Four strictly correlated electrons in a dome-shaped cloud

In continuous three-dimensional space, four electrons have a density ρ ∝ (1 − r²/4) for r < 2. Pairs at distance d repel with w = exp(−d/2)/d. V is the least mean repulsion of any plan, a joint distribution of the 4 positions with density ρ.

Bounds on V are rounded outwards (lower ones down, upper ones up), and percentages come from the printed numbers.

A first bound uses only ∫r²ρ = 4·(12/7) = 48/7. As Σ_{i<j} d² = 4Σ|r_i|² − |Σr_i|², the mean d² of the 6 pairs is at most (2/3)·(48/7) ≈ 4.57, and since w is falling and convex in d², V is at least 6 times w at that d²: V ≥ 0.96.

Upper bounds. The mean number N(r) within r is 1, 2, … at r = 0.977, 1.29, 1.56. Cut ρ into 1600 thin shells of equal weight, deal them into 400 equally likely configurations, optimize each one's angles and rotate it at random. Placing electrons at N(r) = t, 1 + t, 2 + t, … for 0 < t < 1 gives V ≤ 1.121745, the zigzag t, 2 − t, 2 + t, 4 − t gives 1.098638, and annealing the deal gives 1.094472 (6 s).

Lower bounds. Suppose w ≥ g = u(r) + u(r′) + Σ_{l≤L} K_l(r, r′) P_l(cos θ) at all radii and mutual angles θ, where each kernel K_l is positive semidefinite. Summed over all pairs and self-pairs, its term is a sum of squared multipole moments, which average at least those of ρ (zero for l > 0). So V ≥ 3∫ρu + ½∬ρρK₀ − ½Σ∫ρK_l(r, r). A semidefinite program finds g in 16 radial splines, and interval arithmetic checks it everywhere, lowering it slightly where needed. Gaps to the best plan are relative to its repulsion:
L | unknowns | V ≥ | gap | time | g at r = r′ = 1.3
0 | 136 | 0.755685 | 31% | 5 s | 0.105
1 | 272 | 1.094233 | 0.022% | 6 s | 0.207 + 0.131 cos θ
2 | 408 | 1.094246 | 0.021% | 6 s | 0.206 + 0.130 cos θ
3 | 544 | no gain | 0.021% | 6 s | 0.206 + 0.130 cos θ
Terms of g under 0.0005 in size are left out.

So 1.094246 ≤ V ≤ 1.094472. What follows is uncertified.

The bound's derivative approximates the Kantorovich potential v = δV/δρ; a trap −v would balance the repulsion. The last three columns are averages over the best plan, for an electron at r and for the count within r:
r | N(r) | ρ | v − v(1.8) | outward force | distance to nearest neighbour | count's variance
0.55 | 0.20 | 0.28 | 0.578 | 0.46 | 1.7 | 0.16
0.81 | 0.60 | 0.25 | 0.450 | 0.51 | 1.7 | 0.24
0.98 | 1.01 | 0.23 | 0.362 | 0.51 | 1.7 | 0.08
1.1 | 1.36 | 0.21 | 0.302 | 0.50 | 1.7 | 0.34
1.2 | 1.69 | 0.19 | 0.252 | 0.48 | 1.7 | 0.66
1.3 | 2.05 | 0.17 | 0.205 | 0.47 | 1.8 | 0.93
1.4 | 2.42 | 0.15 | 0.159 | 0.44 | 1.8 | 0.81
1.6 | 3.15 | 0.11 | 0.0749 | 0.40 | 1.8 | 0.48
1.7 | 3.48 | 0.083 | 0.0363 | 0.37 | 1.9 | 0.28
1.8 | 3.75 | 0.057 | 0 | 0.35 | 2.2 | 0.19

How closely the rounded series for g follow w at r = r′ = 1.3:
θ | w | L = 1 | L = 2 | L = 3
15° | 2.487 | 0.334 | 0.332 | 0.332
30° | 1.061 | 0.320 | 0.319 | 0.319
45° | 0.611 | 0.300 | 0.298 | 0.298
60° | 0.402 | 0.273 | 0.271 | 0.271
75° | 0.286 | 0.241 | 0.240 | 0.240
90° | 0.217 | 0.207 | 0.206 | 0.206
105° | 0.173 | 0.173 | 0.172 | 0.172
120° | 0.144 | 0.142 | 0.141 | 0.141
150° | 0.113 | 0.094 | 0.093 | 0.093
180° | 0.105 | 0.076 | 0.076 | 0.076

Each program's dual is a relaxed pair distribution. In any plan 4 + 2⟨Σ_{i<j} P_l(cos θ)⟩ is a mean square, but these distributions need to keep it nonnegative only for l ≤ L:
l | L = 1 | L = 2 | L = 3 | plan
1 | 0.1 | 0.1 | 0.1 | 0.1
2 | 0.1 | 0.1 | 0.1 | 0.1
3 | 9 | 9 | 9 | 9
4 | 4 | 4 | 4 | 4
5 | 0.4 | 0.4 | 0.4 | 0.4
6 | 6 | 6 | 6 | 6

Some of the plan's configurations, as radii and angles from the outermost, with their repulsion before rounding:
1.6 at 0°, 1.6 at 109°, 1.6 at 109°, 0.44 at 110°: repulsion 1.04
1.6 at 0°, 1.4 at 107°, 1.4 at 107°, 0.64 at 106°: repulsion 1.10
1.7 at 0°, 1.3 at 106°, 1.2 at 105°, 0.76 at 104°: repulsion 1.11
1.8 at 0°, 1.2 at 105°, 1.1 at 104°, 0.86 at 102°: repulsion 1.11
1.8 at 0°, 1.3 at 106°, 0.94 at 103°, 0.94 at 103°: repulsion 1.11